Sharing the kinetic energy among the terms of the potential −0.25/√r + r^(3/2) + r²

In the continuum in three dimensions, H = −∇² + V(r) (ħ = 1, mass ½), with V(r) = −0.25/√r + r^(3/2) + r². Bound the lowest level E for ℓ = 1, ℓ = 3 and ℓ = 5 by splitting H into three one-term problems. Errors, in brackets, are relative to the kinetic energy.

Bounds are rounded outwards (lower ones down, upper ones up), and the scaled levels ε are rounded down. Errors come from the printed numbers.

Give each term a share x of T = −∇². The lowest level of a sum is at least the sum of the lowest levels, which by scaling are 0.25^(4/3) ε/x^(1/3) for −0.25/√r, x^(3/7) ε for r^(3/2) and √x ε for r². Each ε is the level for coefficients of unit size. It depends on λ, where the centrifugal term is (λ² − ¼)/r². For r², ε = 2 + 2λ. Validated node counts bound ε from below in the other cases. The best shares make ⟨T⟩ equal in the pieces' own ground states. Next, λ²/r² can have its own shares y, so that a piece's kinetic part is proportional to x(−d²/dr² − 1/(4r²)) + yλ²/r², and its own λ is λ√(y/x). The best y make the pieces agree on ⟨1/r²⟩ too. Moments are uncertified, as is a piece's slack, which is its energy in the true state minus its lowest level. Errors are measured from the middle of the true level's interval.

For ℓ = 1, λ = 1.5, and the true level has 6.519158 < E < 6.519159, ⟨T⟩ ≈ 3.20 and ⟨1/r²⟩ ≈ 0.864. With ε = −0.286611, 4.25082 and 5, equal shares give −0.065 + 2.655 + 2.887, or E ≥ 5.47 (33%), and ⟨T⟩ ≈ 0.0651, 3.41 and 4.33. Shares 0.0179, 0.373 and 0.6091 give −0.17256 + 2.78560 + 3.90224, or E ≥ 6.5152 (0.12%), with ⟨T⟩ ≈ 3.21, 3.20 and 3.20, and ⟨1/r²⟩ ≈ 1.01, 0.874 and 0.854. With both kinds of share:
term | x | y | own λ | ε | level | ⟨1/r²⟩
−0.25/√r | 0.0094 | 0.0232 | 2.3565 | −0.228573 | −0.170570 | 0.863
r^(3/2) | 0.36 | 0.381 | 1.5431 | 4.31508 | 2.785049 | 0.864
r² | 0.6306 | 0.5958 | 1.4580 | 4.91604 | 3.903843 | 0.864
This sums to E ≥ 6.51832 (0.026%), so y removes 79% of the error. The radial function r exp(−½(r/b)²) has ⟨H⟩ ≈ 2.5/b² − 0.213076/√b + 1.917686b^(3/2) + 2.5b². At b = 0.884 that is 3.199156 − 0.226625 + 1.593881 + 1.953640, so E ≤ 6.52006 (0.028%). The radial function r exp(−½(r/b)^1.9) has ⟨H⟩ ≈ 2.237005/b² − 0.2078048/√b + 2.08248b^(3/2) + 2.796367b². At b = 0.836 that is 3.200769 − 0.227275 + 1.591806 + 1.954370, so E ≤ 6.51967 (0.016%).

For ℓ = 3, λ = 3.5, and the true level has 11.596607 < E < 11.596608, ⟨T⟩ ≈ 5.59 and ⟨1/r²⟩ ≈ 0.357. With ε = −0.184006, 7.10007 and 9, equal shares give −0.042 + 4.434 + 5.196, or E ≥ 9.58 (36%), and ⟨T⟩ ≈ 0.0418, 5.70 and 7.79. Shares 0.00847, 0.344 and 0.64753 give −0.14216 + 4.49412 + 7.24223, or E ≥ 11.5941 (0.045%), with ⟨T⟩ ≈ 5.59, 5.60 and 5.59, and ⟨1/r²⟩ ≈ 0.388, 0.360 and 0.355. With both kinds of share:
term | x | y | own λ | ε | level | ⟨1/r²⟩
−0.25/√r | 0.0038 | 0.00969 | 5.5891 | −0.139953 | −0.141245 | 0.357
r^(3/2) | 0.32 | 0.35 | 3.6604 | 7.31938 | 4.491545 | 0.357
r² | 0.6762 | 0.64031 | 3.4059 | 8.8117 | 7.245983 | 0.357
This sums to E ≥ 11.59628 (0.0059%), so y removes 87% of the error. The radial function r³ exp(−½(r/b)²) has ⟨H⟩ ≈ 4.5/b² − 0.178071/√b + 3.0272038b^(3/2) + 4.5b². At b = 0.897 that is 5.592779 − 0.188017 + 2.571759 + 3.620741, so E ≤ 11.59727 (0.012%).

For ℓ = 5, λ = 5.5, and the true level has 16.545855 < E < 16.545856, ⟨T⟩ ≈ 7.95 and ⟨1/r²⟩ ≈ 0.223. With ε = −0.141309, 9.76623 and 13, equal shares give −0.032 + 6.099 + 7.506, or E ≥ 13.57 (37%), and ⟨T⟩ ≈ 0.0321, 7.84 and 11.3. Shares 0.00534, 0.326 and 0.66866 give −0.12732 + 6.04096 + 10.63031, or E ≥ 16.5439 (0.025%), with ⟨T⟩ ≈ 7.95, 7.94 and 7.95, and ⟨1/r²⟩ ≈ 0.236, 0.224 and 0.222. With both kinds of share:
term | x | y | own λ | ε | level | ⟨1/r²⟩
−0.25/√r | 0.0023 | 0.00585 | 8.7716 | −0.106192 | −0.126698 | 0.223
r^(3/2) | 0.3 | 0.33 | 5.7684 | 10.1142 | 6.037271 | 0.223
r² | 0.6977 | 0.66415 | 5.3661 | 12.7322 | 10.635008 | 0.223
This sums to E ≥ 16.54558 (0.0035%), so y removes 86% of the error. The radial function r⁵ exp(−½(r/b)²) has ⟨H⟩ ≈ 6.5/b² − 0.1605335/√b + 4.013338b^(3/2) + 6.5b². At b = 0.904 that is 7.953834 − 0.168842 + 3.449518 + 5.311904, so E ≤ 16.54642 (0.0071%).